Moment hierarchy for the spin-1/2 Heisenberg model on the square-hexagon-dodecagon lattice, J = (1, 1, 1)

Spins 1/2 sit on the infinite square-hexagon-dodecagon lattice (4.6.12). Its 2D cell has twelve sites (A1 to A12), and A10(−1,1) is A10 shifted by (−1,1) cells. Each cell's 18 bonds form three symmetry classes:
class 1, J₁ = 1: A1–A4, A2–A3, A5–A6, A7–A9, A8–A11, A10–A12 (making dimers)
class 2, J₂ = 1: A1–A2, A3–A4, A5–A11, A6–A8, A7–A10, A9–A12 (making dimers)
class 3, J₃ = 1: A1–A5, A2–A10(−1,1), A3–A8(0,1), A4–A9, A6–A7, A11–A12(−1,0) (making dimers)
H = Σ J Sᵢ·Sⱼ counts each bond once, with ħ = 1. Bound the ground-state energy per site, e.

Bounds and proved ranges are rounded outwards (lower ends down, upper ends up), and a tiny safety margin can shift even round values. Gaps and percentages come from the printed numbers.

Let c₁, c₂, c₃ be the means of ⟨S·S⟩ over each class. Then e = 0.5 c₁ + 0.5 c₂ + 0.5 c₃. Squares give a first bound. Their four-spin terms cancel by S×S = iS, and an unbonded pair is given its extreme S·S.
Let S be A1's spin, and L₁ the spin of A4, L₂ the spin of A2 and L₃ the spin of A5. For U = −2.5 S − 0.5 L₁ − 0.5 L₂ − 0.5 L₃ + iS×(L₁ + L₂ + L₃) and V = 1.3 + S·(L₁ + L₂ + L₃),
  0 ≤ U†·U + V² = 6.3775 + 8.1 S·L₁ + 8.1 S·L₂ + 8.1 S·L₃ + L₁² + 2L₁·L₂ + 2L₁·L₃ + L₂² + 2L₂·L₃ + L₃².
On average S·L₁ = c₁, S·L₂ = c₂, S·L₃ = c₃, L₁² = 0.75, L₁·L₂ ≤ 0.25, L₁·L₃ ≤ 0.25, L₂² = 0.75, L₂·L₃ ≤ 0.25 and L₃² = 0.75, so 8.1 c₁ + 8.1 c₂ + 8.1 c₃ ≥ −10.1275.
Multiplying by 5/81 gives e ≥ −0.6252.

Any state bounds e from above. These repeat a unit along the given cell vectors, perhaps with commuting or disjoint gates on top, so that interval arithmetic can evaluate them on the infinite lattice.
optimized unit | repeated by | e ≤
twelve unentangled spins | (1,0) (0,1) | −0.375 + 10⁻⁶
twelve spins with 18 commuting gates exp(−iθSᶻSᶻ), one a bond, in local axes | (1,0) (0,1) | −0.5191
two 12-site clusters | (1,0) (1,−2) | −0.5296
one 12-site cluster joined by two 4-site gates | (1,0) (0,1) | −0.5480

The matrix ⟨P†Q⟩ over any list of operators is positive semidefinite in every state. A ground state averaged over symmetries keeps its energy, so entries can be equated under translations and 12 point operations, and many vanish or coincide by spin symmetries and time reversal. Optimizing over the remaining entries, or moments, is a semidefinite program, whose dual certificate is verified in interval arithmetic. The list is centred on A1, with 1 included, and reach is the sum of an operator's sites' distances from the centre, in bonds. For example, with A1, A4, A2 as sites 0 to 2, the matrix's real part, summed over components, includes
P \ Q | S₀ | S₁ | S₂ | iS₀×S₁ | iS₀×S₂
S₀ | 3/4 | c₁ | c₂ | −c₁ | −c₂
S₁ | c₁ | 3/4 | ⟨S₁·S₂⟩ | c₁ | 0
S₂ | c₂ | ⟨S₁·S₂⟩ | 3/4 | 0 | c₂
iS₀×S₁ | −c₁ | c₁ | 0 | 3/8 − (1/2)c₁ | (1/2)⟨S₁·S₂⟩
iS₀×S₂ | −c₂ | 0 | c₂ | (1/2)⟨S₁·S₂⟩ | 3/8 − (1/2)c₂

rung | operators added (how many) | moments | e ≥ | relative gap to −0.5480 | uncertified c₁, c₂, c₃ | seconds
1 | Sᵢ to reach 1 (4) | 6 | −1.1251 | 105% | −0.75, −0.75, −0.75 | <0.1
2 | Sᵢ to reach 6 (52) | 112 | −1.1251 | 105% | −0.75, −0.75, −0.75 | <0.1
3 | Sᵢ·Sⱼ on bonds to reach 5 (18) | 157 | −0.7865 | 44% | −0.52, −0.52, −0.52 | <0.1
4 | Sᵢ×Sⱼ on bonds to reach 7 (30) | 330 | −0.5910 | 7.8% | −0.40, −0.40, −0.38 | 0.1
5 | rank-2 SᵢSⱼ on bonds to reach 5 (18) | 330 | −0.5910 | 7.8% | −0.40, −0.40, −0.38 | 0.1
6 | products of spins two steps apart to reach 4 (63) | 868 | −0.5857 | 6.9% | −0.40, −0.40, −0.37 | 0.4
7 | three-spin products to reach 4 (40) | 1372 | −0.5743 | 4.8% | −0.40, −0.40, −0.35 | 2
8 | Sᵢ to reach 8 (88); Sᵢ·Sⱼ on bonds to reach 7 (30); Sᵢ×Sⱼ on bonds to reach 13 (90); rank-2 SᵢSⱼ on bonds to reach 7 (30); products of spins two steps apart to reach 8 (180); three-spin products to reach 9 (172) | 6952 | −0.5705 | 4.1% | −0.41, −0.39, −0.34 | 74
Rank 2 is the symmetric traceless part of the tensor product, and pairs two steps apart get all three products. Three-spin products live on connected triples, as Sᵢ(Sⱼ·Sₖ) and Sᵢ·(Sⱼ×Sₖ). The levels of a two-arm star require c₁ + c₂ ≥ −1, but rungs 1, 2 and 3 have −1.50, −1.50 and −1.04. Rung 4 has −0.80.

Starting from rung 7's −0.5743, each group of operators is either dropped or extended by one shell, and the extensions' gains were used to choose rung 8:
operators | e ≥ if dropped | next reach (how many) | moments | e ≥ if extended
Sᵢ | −0.5797 | 7 (69) | 1579 | −0.5742
Sᵢ·Sⱼ on bonds | −0.5744 | 7 (30) | 1465 | −0.5743
Sᵢ×Sⱼ on bonds | −0.5818 | 9 (45) | 1598 | −0.5735
rank-2 SᵢSⱼ on bonds | −0.5743 | 7 (30) | 1465 | −0.5743
products of spins two steps apart | −0.5762 | 6 (114) | 1816 | −0.5736
three-spin products | −0.5857 | 5 (52) | 1611 | −0.5739
Dropping three-spin products costs most, 0.0114 or 43% of that rung's gap. Adding Sᵢ·Sⱼ on bonds gained 0.3386 at first, but only 0.0001 of that is lost by dropping them now.

Rung 8 raises the −0.6252 worked out above to −0.5705, with a separate certificate that isn't printed. So −0.5705 ≤ e ≤ −0.5480, which is 0.1730 to 0.1955 below the unentangled state's −0.375. Quantum Monte Carlo on 768 sites at temperature 1/40 gives an uncertified −0.5558 ± 0.0001, 65% of the way from the lower bound to the upper. Minimizing and maximizing a mean under rung 7 and e ≤ −0.5480 bounds it too.
symmetry-averaged mean | rung 8, uncertified | best trial state | proved range
c₁ | −0.407 | −0.409 | −0.575 to −0.221
c₂ | −0.395 | −0.387 | −0.569 to −0.209
c₃ | −0.339 | −0.300 | −0.534 to −0.139
S·S on A1–A3 (2 steps) | 0.221 | not run | ≥ 0.125
S·S on A1–A6 (2 steps) | 0.176 | not run | 0.060 to 0.237
S·S on A1–A7 (3 steps) | −0.168 | not run | −0.322 to 0.016
S·S on A1–A8 (3 steps) | −0.152 | not run | not run
S·S on A1–A10 (4 steps) | 0.141 | not run | not run

At other values of J₃, rung 7 and a state with commuting gates, its repeating unit and angles chosen afresh for each row, give these bounds, beside the rung's uncertified means:
J₃ | e ≥ | e ≤ | relative gap | c₁ | c₂ | c₃ | S·S on A1–A3
0.25 | −0.5027 | −0.4234 | 19% | −0.50 | −0.50 | −0.05 | 0.25
0.5 | −0.5132 | −0.4483 | 14% | −0.48 | −0.48 | −0.13 | 0.25
0.75 | −0.5369 | −0.4799 | 12% | −0.45 | −0.44 | −0.25 | 0.24
1.25 | −0.6233 | −0.5666 | 10% | −0.36 | −0.35 | −0.43 | 0.20
1.5 | −0.6821 | −0.6228 | 9.5% | −0.31 | −0.30 | −0.51 | 0.18
2 | −0.8231 | −0.7623 | 8.0% | −0.21 | −0.20 | −0.62 | 0.11